Ground-state conditions on ⟨Z⟩ for the spin-1/2 XXZ model in a field on the square-octagon lattice with centred squares, J = (1, 1, 1), Δ = 2, h = 5

Spins 1/2 with Pauli matrices X, Y, Z sit on the infinite square-octagon lattice with centred squares. Its 2D cell has five sites (A1 to A4, B), and A3(0,−1) is A3 shifted by (0,−1) cells. Each cell's ten bonds form three symmetry classes:
class 1, J₁ = 1: A1–A2, A1–A4, A2–A3, A3–A4 (making squares)
class 2, J₂ = 1: A1–A3(0,−1), A2–A4(1,0) (making dimers)
class 3, J₃ = 1: A1–B, A2–B, A3–B, A4–B (spokes, making four-arm stars)
H = Σ J (XᵢXⱼ + YᵢYⱼ + Δ ZᵢZⱼ) − h Σ Zᵢ counts each bond once, with Δ = 2 and h = 5. Bound m(B), the mean of ⟨Z⟩ over the B sites, from both sides, for every periodic state that has the least energy per site, e.

Bounds and ranges are rounded outwards (lower ends down, upper ends up), and a tiny safety margin can shift even round values. Widths and percentages come from the printed numbers.

Let t₁, t₂, t₃ be the means of ⟨XX + YY⟩ over each class, z₁, z₂, z₃ those of ⟨ZZ⟩ over each class and m(A), m(B) those of ⟨Z⟩ over each letter's sites. Then e = 0.8 t₁ + 0.4 t₂ + 0.8 t₃ + 1.6 z₁ + 0.8 z₂ + 1.6 z₃ − 4m(A) − m(B). Averaged over spin rotations about z, a bond has ⟨XX⟩ = ⟨YY⟩ = t/2. A ground state is stationary, ⟨[H, O]⟩ = 0 for any local O. It is also stable, ⟨P†[H, P]⟩ ≥ 0, as no local operator P can lower its energy (Bratteli–Kishimoto–Robinson). Both conditions are linear in the state, so they survive averaging over symmetries.

Call B site 0 and its neighbours A1, A2, A3, A4 sites 1 to 4. Then
  [H, X₀]/2i = −5Y₀ + 2Y₀Z₁ + 2Y₀Z₂ + 2Y₀Z₃ + 2Y₀Z₄ − Z₀Y₁ − Z₀Y₂ − Z₀Y₃ − Z₀Y₄
  [H, Y₀]/2i = 5X₀ − 2X₀Z₁ − 2X₀Z₂ − 2X₀Z₃ − 2X₀Z₄ + Z₀X₁ + Z₀X₂ + Z₀X₃ + Z₀X₄
For P = aX₀ + ibY₀, stability reads a²(5m(B) − 8z₃ − 2t₃) + 2ab(−5 + 8m(A)) + b²(5m(B) − 8z₃ − 2t₃) ≥ 0 for all real a and b. In particular a = ±b gives 10m(B) − 16z₃ − 4t₃ − 10 + 16m(A) ≥ 0 and 10m(B) − 16z₃ − 4t₃ + 10 − 16m(A) ≥ 0.
Stationarity of Y₀X₁, with equivalent strings merged and A3(0,−1) as site 5, is
  m(B) − m(A) − 2⟨X₀X₁Z₂⟩ − 2⟨X₀X₁Z₃⟩ + 2⟨Y₀Y₁Z₅⟩ − ⟨Y₀Z₁Y₅⟩ + 2⟨Z₀X₁X₂⟩ + ⟨Z₀X₁X₃⟩ = 0.

Any state bounds e from above. These repeat a unit along the given cell vectors, perhaps with commuting or disjoint gates on top, so that interval arithmetic can evaluate them on the infinite lattice.
optimized unit | repeated by | e ≤
ten unentangled spins | (1,1) (1,−1) | −3.4 + 10⁻⁶
ten spins with 20 commuting gates exp(−iθSᶻSᶻ), one a bond, in local axes | (1,1) (1,−1) | −3.7724
two 10-site clusters | (2,0) (0,2) | −3.7456
two 10-site clusters joined by five 4-site gates | (2,−2) (1,1) | −3.8129

The matrix ⟨P†Q⟩ over any list of operators is positive semidefinite in every state. A ground state averaged over symmetries keeps its energy, so entries can be equated under translations and 8 point operations, and many vanish or coincide by spin symmetries and time reversal. Optimizing over the remaining entries, or moments, is a semidefinite program, whose dual certificate is verified in interval arithmetic. Lists are centred on A1 and B, with 1 included, and reach is the sum of an operator's sites' distances from the centre, in bonds. This positivity uses X, Y, Z to reach 3 (63+63); H's own bond strings to reach 4 (48+36); other Pauli strings on bonds to reach 4 (96+72); products of spins two steps apart to reach 3 (108+126). Stability uses X, Y, Z to reach 2 (33+27); bond strings to reach 2 (54+72). The equations come from those short products O of two listed operators whose commutator needs no new moment. Each row minimizes and maximizes m(B), and also e where no trial energy is assumed.
row | constraints | moments | equations | m(B) | width, of the possible 2 | e | seconds for m(B)
1 | positivity, and e at most the unentangled state's | 1222 | 0 | −0.411 to 1.000 | 71% | ≥ −3.8892 | 3
2 | positivity, and e at most the best trial state's | 1222 | 0 | 0.447 to 0.996 | 27% | ≥ −3.8892 | 5
3 | positivity and stationarity, with no trial state | 1222 | 50 | −1.000 to 1.000 | 100% | −3.8821 to 9.0001 | 3
4 | row 3, and stability for P on one site | 1222 | 50 | −0.843 to 1.000 | 92% | −3.8821 to −1.5624 | 4
5 | row 3, and stability for sums of one-site operators | 1222 | 50 | −0.692 to 1.000 | 85% | −3.8820 to −1.6749 | 3
6 | row 5, with bond strings in those sums | 1428 | 76 | −0.560 to 1.000 | 78% | −3.8819 to −2.4113 | 7
7 | row 6 without stationarity | 1428 | 0 | −0.590 to 1.000 | 80% | −3.8890 to −2.3938 | 6
8 | row 6, and e at most the best trial state's | 1428 | 76 | 0.543 to 0.967 | 21% | ≥ −3.8819 | 7
9 | row 8 with longer lists | 3460 | 143 | 0.649 to 0.936 | 14% | ≥ −3.8534 | 60

Row 9 takes X, Y, Z to reach 4 (105+99); H's own bond strings to reach 5 (84+72); three-spin products to reach 2 (162+162) for positivity and X, Y, Z to reach 3 (63+63) for stability. The trial energy alone (row 2) leaves a window of 0.549, stability and stationarity alone (row 6) leave 1.56, and together (row 8) they leave 0.424. With no wavefunction at all, the conditions prove e ≤ −2.4113, which is weaker than even the unentangled state.

The rows' certificates aren't printed. Row 9 gives the best lower bound on e, and a trial state the best upper one. So −3.8534 ≤ e ≤ −3.8129, which is 0.4129 to 0.4534 below the unentangled state's −3.4. Diagonalizing 10 sites with periods (1,1) (1,−1) gives an uncertified −3.8430.
The result is 0.649 ≤ m(B) ≤ 0.936, from row 9. The unentangled state has 1.000, which is ruled out, and the best trial state has 0.853. Row 8 also bounds other symmetry-averaged means:
mean | proved range
t₁ | −0.822 to −0.245
t₂ | −0.934 to −0.239
t₃ | −0.473 to −0.094
XX on A1–A3 (2 steps apart) | 0.017 to 0.238
XX on A1–B(0,−1) (2 steps apart) | −0.055 to 0.151
XX on A1–A1(1,0) (3 steps apart) | −0.307 to 0.243

At other fields, row 6 needs no trial state to give:
h | m(B) | e | width of e's range, relative to its lower end
2 | −0.895 to 1.000 | −3.2707 to −1.4011 | 57%
3 | −0.801 to 1.000 | −3.4684 to −1.6350 | 53%
4 | −0.686 to 1.000 | −3.6715 to −1.9724 | 46%
6 | −0.450 to 1.000 | −4.1243 to −2.9286 | 29%
7 | −0.353 to 1.000 | −4.4611 to −3.5162 | 21%
9 | −0.114 to 1.000 | −5.5020 to −5.0162 | 8.8%